Certified bond orders and spin densities of the pentadienyl radical in the Hubbard model

The molecule is C₅H₇, with the SMILES [CH2]C=CC=C. Its five carbons, numbered in that order, have one π orbital each, and the four bonds are 1–2–3–4–5. The Hamiltonian is H = −t Σ hᵢⱼ + U Σ nᵢ↑nᵢ↓, where hᵢⱼ = Σσ (c†ᵢσ cⱼσ + h.c.) hops along a bond. Here t = 1 and U = 4, so energies are in units of t.

Consider the lowest state of this finite lattice model with five π electrons and total spin S = Sᶻ = 1/2, or the equal mixture if there are several. We bound its expectation values of 10 local operators X, such as h₁₂, Sᶻ₃, n₁↑n₁↓ and S₁·S₂. A bond's order is ⟨hᵢⱼ⟩/2.

Bounds are rounded outwards (lower ones down, upper ones up). Ratios and percentages come from the printed numbers.

The Hückel levels are ±1.732, ±1 and 0, so five free electrons leave an open shell, with one in the orbital at 0. Atom by atom, the frontier orbital is (0.58, 0, −0.58, 0, 0.58) at 0. A numerical eigenvector of spin 1/2 over 100 determinants shows that the lowest doublet has ⟨H⟩ ≤ −2.4173, against −1.9033 for the best determinant found, a correlation energy of 0.5140. So that doublet's ⟨X⟩ lies between the least and greatest values over all moments that obey its ceiling on ⟨H⟩, make ⟨A†B⟩ a positive semidefinite matrix, and have ⟨A†Z⟩ = 0 for Z = Σnᵢ − 5 and the total Sᶻ − 1/2 and S⁺. They are also invariant under particle–hole conjugation and the symmetry (1↔5, 2↔4). A and B run over 1, cᵢσ, nᵢ, nᵢ↑nᵢ↓, cᵢ↑cᵢ↓ and the spins Sᵢ and the families below, together with adjoints, spin-rotated images and i ↔ j.

level | added | moments | ⟨H⟩ ≥ | room under the ceiling | room/correlation energy | seconds for all X
1 | nᵢ↓cᵢ↑ on the 5 atoms | 68 | −2.6623 | 0.2450 | 48% | 0.8
2 | Sᶻᵢcⱼ↑ + S⁻ᵢcⱼ↓ on the 4 bonds; Sᶻᵢcₖ↑ + S⁻ᵢcₖ↓ on the 3 pairs i, k two bonds apart | 150 | −2.4524 | 0.0351 | 6.8% | 1.7
3 | nᵢcⱼ↑ on the 4 bonds; c†c and cc on all 10 pairs (the D, Q and G conditions); c†ⱼ↓cᵢ↑cᵢ↓ on the 4 bonds; the spin-½ parts of c†cc, one factor per atom, on the 3 connected triples | 462 | −2.4204 | 0.0031 | 0.60% | 12
4 | stationarity conditions, ⟨[H, A†B]⟩ = 0, true of any eigenstate, for A and B of the form cᵢ↑ or nᵢ↓cᵢ↑ | 462 | −2.4202 | 0.0029 | 0.56% | 11

Each end of each interval on ⟨X⟩ has its own verified certificate.

X | free electrons | level 1 | level 2 | level 3 | level 4 | symmetry-averaged trial state
h₁₂ | 1.577 | [0.63, 1.54] | [0.96, 1.33] | [1.1056, 1.2180] | [1.1503, 1.1782] | 1.1668
h₂₃ | 1.155 | [0.54, 1.30] | [0.74, 1.08] | [0.8339, 0.9368] | [0.8707, 0.8963] | 0.8822
h₁₂ − h₂₃ | 0.422 | [−0.55, 0.88] | [−0.07, 0.54] | [0.1837, 0.3694] | [0.2544, 0.3071] | 0.2846
Sᶻ₁ | 0.167 | [−0.06, 0.35] | [0.132, 0.319] | [0.2126, 0.2553] | [0.2280, 0.2421] | 0.2351
Sᶻ₂ | 0.000 | [−0.21, 0.25] | [−0.164, 0.013] | [−0.1190, −0.0877] | [−0.1145, −0.1000] | −0.1082
Sᶻ₃ | 0.167 | [−0.23, 0.42] | [0.09, 0.33] | [0.2089, 0.2745] | [0.2321, 0.2579] | 0.2464
n₁↑n₁↓ | 0.222 | [0.015, 0.119] | [0.046, 0.088] | [0.0587, 0.0712] | [0.0640, 0.0659] | 0.0650
n₂↑n₂↓ | 0.250 | [0.049, 0.164] | [0.079, 0.124] | [0.0937, 0.1069] | [0.0996, 0.1010] | 0.1005
S₁·S₂ | −0.233 | [−0.63, 0.64] | [−0.524, −0.356] | [−0.4829, −0.4337] | [−0.4681, −0.4515] | −0.4611
S₂·S₃ | −0.125 | [−0.68, 0.37] | [−0.360, −0.204] | [−0.3019, −0.2549] | [−0.2850, −0.2688] | −0.2752

Level 1 proves that the interaction lowers ⟨n₁↑n₁↓⟩. Level 2 proves that the interaction lowers ⟨S₁·S₂⟩. Level 3 proves that bond 1–2 has a higher order than 2–3 and that the spin density on atom 2 is negative. Subtracting level 4's intervals of h₁₂ and h₂₃ would give [0.2540, 0.3075], about the same as bounding the difference itself. Stationarity narrows the intervals by 54% for Sᶻ₂ up to 89% for n₂↑n₂↓.

A worse trial state raises the ceiling. At level 3 the interval for h₂₃ then grows like this:

ceiling raised by | room | interval | width/√room
0 | 0.0031 | [0.8339, 0.9368] | 1.8
0.003 | 0.0061 | [0.8122, 0.9565] | 1.8
0.009 | 0.0121 | [0.7809, 0.9839] | 1.8
0.05 | 0.0531 | [0.6580, 1.0804] | 1.8

From the first row to the third, the width goes as the room to the power 0.50, near the ½ expected if the least energy at fixed ⟨X⟩ is quadratic in ⟨X⟩.